A one-dimensional cluster A₃BC with contact forces

The real line holds three bosons A of mass 9, one particle B of mass 9 and one particle C of mass 2. H = Σpᵢ²/2mᵢ + Σgᵢⱼδ(xᵢ − xⱼ) over ten pairs (ħ = 1), where g(AA) = −2, g(AB) = −1, g(AC) = −3 and g(BC) = 2. Is A₃BC stable, and where is the bottom E of its spectrum?

Decimal bounds, including those on the margin of stability, are rounded outwards (lower ones down, upper ones up). Percentages come from the printed bounds.

A pair of reduced mass μ has the cusp exp(−κ|x|), with κ = −μg: κ(AA) = 2 × 9/2 = 9, κ(AB) = 1 × 9/2 = 9/2, κ(AC) = 3 × 18/11 = 54/11 and κ(BC) = −2 × 18/11 = −36/11. So A₂ is bound at −½ × 9 × 2 = −9, AB is bound at −½ × 9/2 × 1 = −9/4 and AC is bound at −½ × 54/11 × 3 = −81/11.

Hall–Post: the internal kinetic energy is the sum of the pairs' relative ones with weights (mᵢ + mⱼ)/38, and each weight divides that pair's energy. Dropping the BC repulsion leaves E ≥ −3 × 9/(9/19) − 3 × (9/4)/(9/19) − 3 × (81/11)/(11/38) = −71421/484 ≥ −147.5641.

Barta: E is at least the least Hψ/ψ of any positive ψ. The product ψ of the ten cusps cancels every δ, and decays in each gap at the rate a = Σκ of the pairs spanning it. With vᵢ = −∂ᵢ ln ψ/mᵢ, the ten orderings up to reflection have
ordering | a | v | Hψ/ψ = −Σ½mv² | probability, rounded to sum to 1
AAABC | 603/22, 405/11, 621/22, 126/11 | −67/22, −23/22, 21/22, 41/22, 63/11 | −24003/242 | 0.0867
AAACB | 603/22, 405/11, 621/22, 225/22 | −67/22, −23/22, 21/22, 9, 25/22 | −33291/242 | 0.0971
AABAC | 603/22, 405/11, 639/22, 126/11 | −67/22, −23/22, 19/22, 43/22, 63/11 | −24201/242 | 0.0843
AABCA | 603/22, 405/11, 639/22, 603/22 | −67/22, −23/22, 19/22, 9/11, 67/22 | −22365/242 | 0.0352
AACAB | 603/22, 405/11, 315/11, 225/22 | −67/22, −23/22, 45/11, 45/22, 25/22 | −21303/242 | 0.0957
AACBA | 603/22, 405/11, 315/11, 603/22 | −67/22, −23/22, 45/11, 3/22, 67/22 | −25461/242 | 0.0357
ABAAC | 603/22, 315/11, 639/22, 126/11 | −67/22, −3/22, −1/22, 43/22, 63/11 | −22221/242 | 0.1083
ABACA | 603/22, 315/11, 639/22, 603/22 | −67/22, −3/22, −1/22, 9/11, 67/22 | −20385/242 | 0.0453
ACAAB | 603/22, 639/22, 315/11, 225/22 | −67/22, −9/11, 1/22, 45/22, 25/22 | −16227/242 | 0.1213
BAAAC | 225/22, 315/11, 639/22, 126/11 | −25/22, −45/22, −1/22, 43/22, 63/11 | −18063/242 | 0.2904
The least value, in AAACB, proves E ≥ −33291/242 ≥ −137.5662. The probabilities go as 1/Πa, and averaging with their unrounded values gives E ≤ −89.3909.

The v need not be a gradient. Squaring ∂ᵢ + mᵢvᵢ proves E ≥ −max Σ½mv² whenever the separation speeds of two neighbours, before and after their exchange, add up to at least −2g: 4 for AA, 2 for AB, 6 for AC and −4 for BC. The optimum rounds to this, with v reversed and negated in mirror images.
ordering | v | Σ½mv²
AAABC | −3.04, −1.04, 0.96, 2.11, 4.6 | 91.79605
AAACB | −2.68, −0.68, 1.32, 6.97, 0.48 | 91.8601
AABAC | −2.94, −0.94, 0.89, 1.74, 5.65 | 91.98355
AABCA | −3.04, −1.04, 0.87, 0.93, 3.02 | 91.76715
AACAB | −3.16, −1.16, 2.15, 2.5, 1.35 | 91.93915
AACBA | −2.79, −0.79, 3.85, −0.21, 2.94 | 91.75405
ABAAC | −2.94, −0.24, −0.07, 1.93, 5.99 | 91.8196
ABACA | −3.14, −0.2, −0.11, 1.25, 3.19 | 91.9576
ACAAB | −3.44, −2.38, 0.31, 2.31, 1.37 | 91.80655
BAAAC | −1.36, −2.06, −0.06, 1.94, 6.88 | 91.7062
In BAAAC, for instance, BA has −0.7 + 2.7 = 2 with ABAAC, AA has 2 × 2 = 4 and AC has 4.94 + 1.06 = 6 with BAACA. Hence E ≥ −91.98355.

For an upper bound, let the rate in a gap depend freely on the two groups that it separates: a = 27.2 for A–A₂BC, 11.1 for B–A₃C, 12.1 for C–A₃B, 35.9 for A₂–ABC, 30 for AB–A₂C, 30.3 for AC–A₂B and 26.1 for BC–A₃.
ordering | probability | v | Σ½mv² | contacts Σga
AAABC | 0.1019 | −136/45, −29/30, 49/45, 14/9, 6.05 | 98.13 | −54.4 − 71.8 − 26.1 + 24.2 = −128.1
AAACB | 0.1111 | −136/45, −29/30, 49/45, 7.5, 37/30 | 113.7 | −54.4 − 71.8 − 78.3 + 22.2 = −182.3
AABAC | 0.0878 | −136/45, −29/30, 28/45, 91/45, 6.05 | 102.1 | −54.4 − 35.9 − 30.3 − 36.3 = −156.9
AABCA | 0.0391 | −136/45, −29/30, 28/45, 1.55, 136/45 | 90.55 | −54.4 − 35.9 + 60.6 − 81.6 = −111.3
AACAB | 0.0967 | −136/45, −29/30, 2.95, 2.1, 37/30 | 80.70 | −54.4 − 107.7 − 90 − 11.1 = −263.2
AACBA | 0.0395 | −136/45, −29/30, 2.95, 14/45, 136/45 | 95.55 | −54.4 − 107.7 + 60 − 27.2 = −129.3
ABAAC | 0.1051 | −136/45, −14/45, −1/30, 91/45, 6.05 | 96.55 | −27.2 − 30 − 60.6 − 36.3 = −154.1
ABACA | 0.0467 | −136/45, −14/45, −1/30, 1.55, 136/45 | 85.05 | −27.2 − 30 − 90.9 − 81.6 = −229.7
ACAAB | 0.1146 | −136/45, −1.55, 1/30, 2.1, 37/30 | 70.20 | −81.6 − 90.9 − 60 − 11.1 = −243.6
BAAAC | 0.2575 | −37/30, −2.1, −1/30, 91/45, 6.05 | 81.70 | −11.1 − 60 − 60.6 − 36.3 = −168
The unrounded entries give E ≤ −90.1749, and sums of 3, 8 and 24 such functions, with identical particles told apart and then symmetrized, give −90.2916, −90.5624 and −90.6227 (2.3 s).

Against E ≤ −90.6227, relative gaps are 63% for Hall–Post, 52% for Barta and 1.3% for the unrounded v, whose bound is −91.8242 (20 ms). Dropping the BC repulsion lowers that to −102.170. Uncertified, the optimum's multipliers (and the trial state) give probability 0.229 (0.242) to BAAAC, 0.177 (0.123) to AAACB and 0.102 (0.112) to ACAAB, the trial state's three likeliest orderings, while ⟨δ⟩ is 14.21 (14.27) for AA, 7.93 (8.25) for AB, 9.10 (8.89) for AC and 3.63 (4.55) for BC.

The same bound on the fragments gives thresholds of at least −84.0080 for B + A₃C, at least −53.0860 for C + A₃B, −36 for BC + A₃, at least −34.9288 for A + A₂BC, at least −34.6762 for AB + A₂C, at least −24.3122 for AC + A₂B and at least −16.8995 for A₂ + ABC. So A₃BC is stable, by at least 6.6147, or about 7.3% of |E|.